The monomer–dimer gas on the ruby lattice with two types of bond

The infinite ruby lattice has sites A to F in each cell (r₁,r₂). With a bare letter meaning cell 0, the bonds of type 1 are the translates of A–D(−1,0), A–E(0,−1), B–D, B–F(0,−1), C–E and C–F(−1,0); those of type 2 are the translates of A–B, A–C, B–C, D–E, D–F and E–F. Dimers cover bonds, no two sharing a site, with activity z on type 1 and 2z on type 2, where z = 1/2. Bound the pressure p = lim (ln Z)/N per site.

Bounds are rounded outwards (lower ones down, upper ones up). Gaps and percentages come from the printed numbers.

By Heilmann–Lieb the matching polynomial's roots are real, with squares x ≤ 4×5 = 20, as a path continues along bonds of total weight at most 5. So p is the mean of g(x) = ½ ln(1 + (1/2)x), whose derivatives alternate in sign. By Godsil, ⟨xᵏ⟩ counts closed walks of length 2k on the tree of self-avoiding paths, each outward step weighted by its activity over z.

From any site, the paths of 1, 2, … steps weigh 6, 26, 98, 386, 1402, and the closed walks of 2, 4, … steps 6, 6² + 2×5 + 2×2×4 = 62, 6³ + 2×6×26 + 2×5² + 2×2×4² + 98 = 740, then 9494 and 127196.
With two rings of 3 bonds per cell, of total weight 16, the mean first departs from that on the tree of all non-reversing paths at k = 3: 756 − 6×16/6 = 740.

For k = 0, 1, …, the moments mₖ = ⟨xᵏ⟩ begin 1, 6, 62, 740, 9494, 127196, 1753450, 24664716. The means of (20 − x)xᵏ begin 14, 58, 500, 5306, 62684, 790470.

A Gauss, Radau or Lobatto rule replaces the spectrum by a few weighted nodes with the same moments up to order K, fixing none, one or both ends of x's range as nodes. The others are the roots of a polynomial that is orthogonal under the weight which vanishes at those ends. The rule integrates a Hermite interpolant of g, whose remainder has one sign, so rules with a node at 0 give lower bounds and the others upper bounds.
K = 1: Lobatto gives (7/10) g(0) + (3/10) g(20), so p ≥ 0.359.
   Gauss gives g(6), so p ≤ 0.694.
K = 2: Radau gives (13/31) g(0) + (18/31) g(31/3), so p ≥ 0.528.
   Radau gives (98/111) g(29/7) + (13/111) g(20) ≈ 0.4954 + 0.1404, so p ≤ 0.636.
K = 3: Lobatto gives (909/2500) g(0) + 0.5912 g(250/29) + (149/3300) g(20) ≈ 0 + 0.4936 + 0.0541, so p ≥ 0.547.
   Gauss, from the roots of 13x² − 184x + 298, gives 0.6033 g((92 − 3√510)/13) + 0.3967 g((92 + 3√510)/13) ≈ 0.199 + 0.390, so p ≤ 0.589.
K = 4: Radau, from the roots of 149x² − 2771x + 10257, gives 0.2797 g(0) + 0.4432 g(5.100) + 0.27705 g(13.497) ≈ 0 + 0.2808 + 0.2836, so p ≥ 0.564.
   Radau, from the roots of 909x² − 11321x + 14437, gives 0.5415 g(1.442) + 0.4396 g(11.01) + 0.01892 g(20) ≈ 0.147 + 0.412 + 0.023, so p ≤ 0.582.
K = 5: Lobatto, from the roots of 14437x² − 245668x + 797091, gives 0.2590 g(0) + 0.41351 g(4.3635) + 0.32042 g(12.653) + 0.007070 g(20) ≈ 0 + 0.23930 + 0.31906 + 0.00848, so p ≥ 0.5668.
   Gauss, from the roots of 2869x³ − 63586x² + 342297x − 234510, gives 0.42019 g(0.79959) + 0.36672 g(7.2360) + 0.21309 g(14.128) ≈ 0.0707 + 0.2805 + 0.2224, so p ≤ 0.5736.
K = 6: Radau, from the roots of 117255x³ − 3091946x² + 23161919x − 43536318, gives 0.2181 g(0) + 0.3200 g(2.841) + 0.2927 g(8.988) + 0.1692 g(14.54) ≈ 0 + 0.1414 + 0.2493 + 0.1787, so p ≥ 0.5694.
   Radau, from the roots of 2064515x³ − 42747194x² + 208840891x − 120963662, gives 0.39164 g(0.6675) + 0.35690 g(6.469) + 0.24873 g(13.57) + 0.0027344 g(20) ≈ 0.0564 + 0.2576 + 0.2552 + 0.0033, so p ≤ 0.5725.

Gaps are relative to the last row's midpoint, p ≈ 0.571, and some odd K are skipped.
K | p ≥ | p ≤ | gap/p
6 | 0.5694 | 0.5725 | 0.54%
7 | 0.5699 | 0.5713 | 0.25%
8 | 0.57053 | 0.57110 | 0.10%
10 | 0.57074 | 0.57087 | 0.023%
12 | 0.570783 | 0.570809 | 0.0046%
14 | 0.5707903 | 0.5707956 | 0.00093%
These rules and 14 exact moments took 0.3 s. The Mayer series begins 3/2 − 31/8 + 185/12 − 4747/64 ≈ −61.13, with growing terms. At K = 8, knowing only x ≤ 40 gives p ≤ 0.57118, and having no ceiling p ≤ 0.57127, which multiply the gap by 1.1 and 1.3.

The covered share of the sites is ρ = ⟨zx/(1 + zx)⟩. Its derivatives in x alternate too, and the rules without the top node are Padé approximants. These are the first few.
ρ ≤ 6z/(1 + 6z) = 0.7500
ρ ≥ 18z/(3 + 31z) ≥ 0.4864
ρ ≤ (78z + 298z²)/(13 + 184z + 298z²) ≤ 0.6324
ρ ≥ (894z + 7388z²)/(149 + 2771z + 10257z²) ≥ 0.5596
ρ ≤ (17214z + 203638z² + 234510z³)/(2869 + 63586z + 342297z² + 234510z³) ≤ 0.5940
K = 14 gives 0.582310 ≤ ρ ≤ 0.582363. The Bethe approximation, which ignores rings, gives p ≈ 0.5766, and that lies 1.0% of p above the upper bound.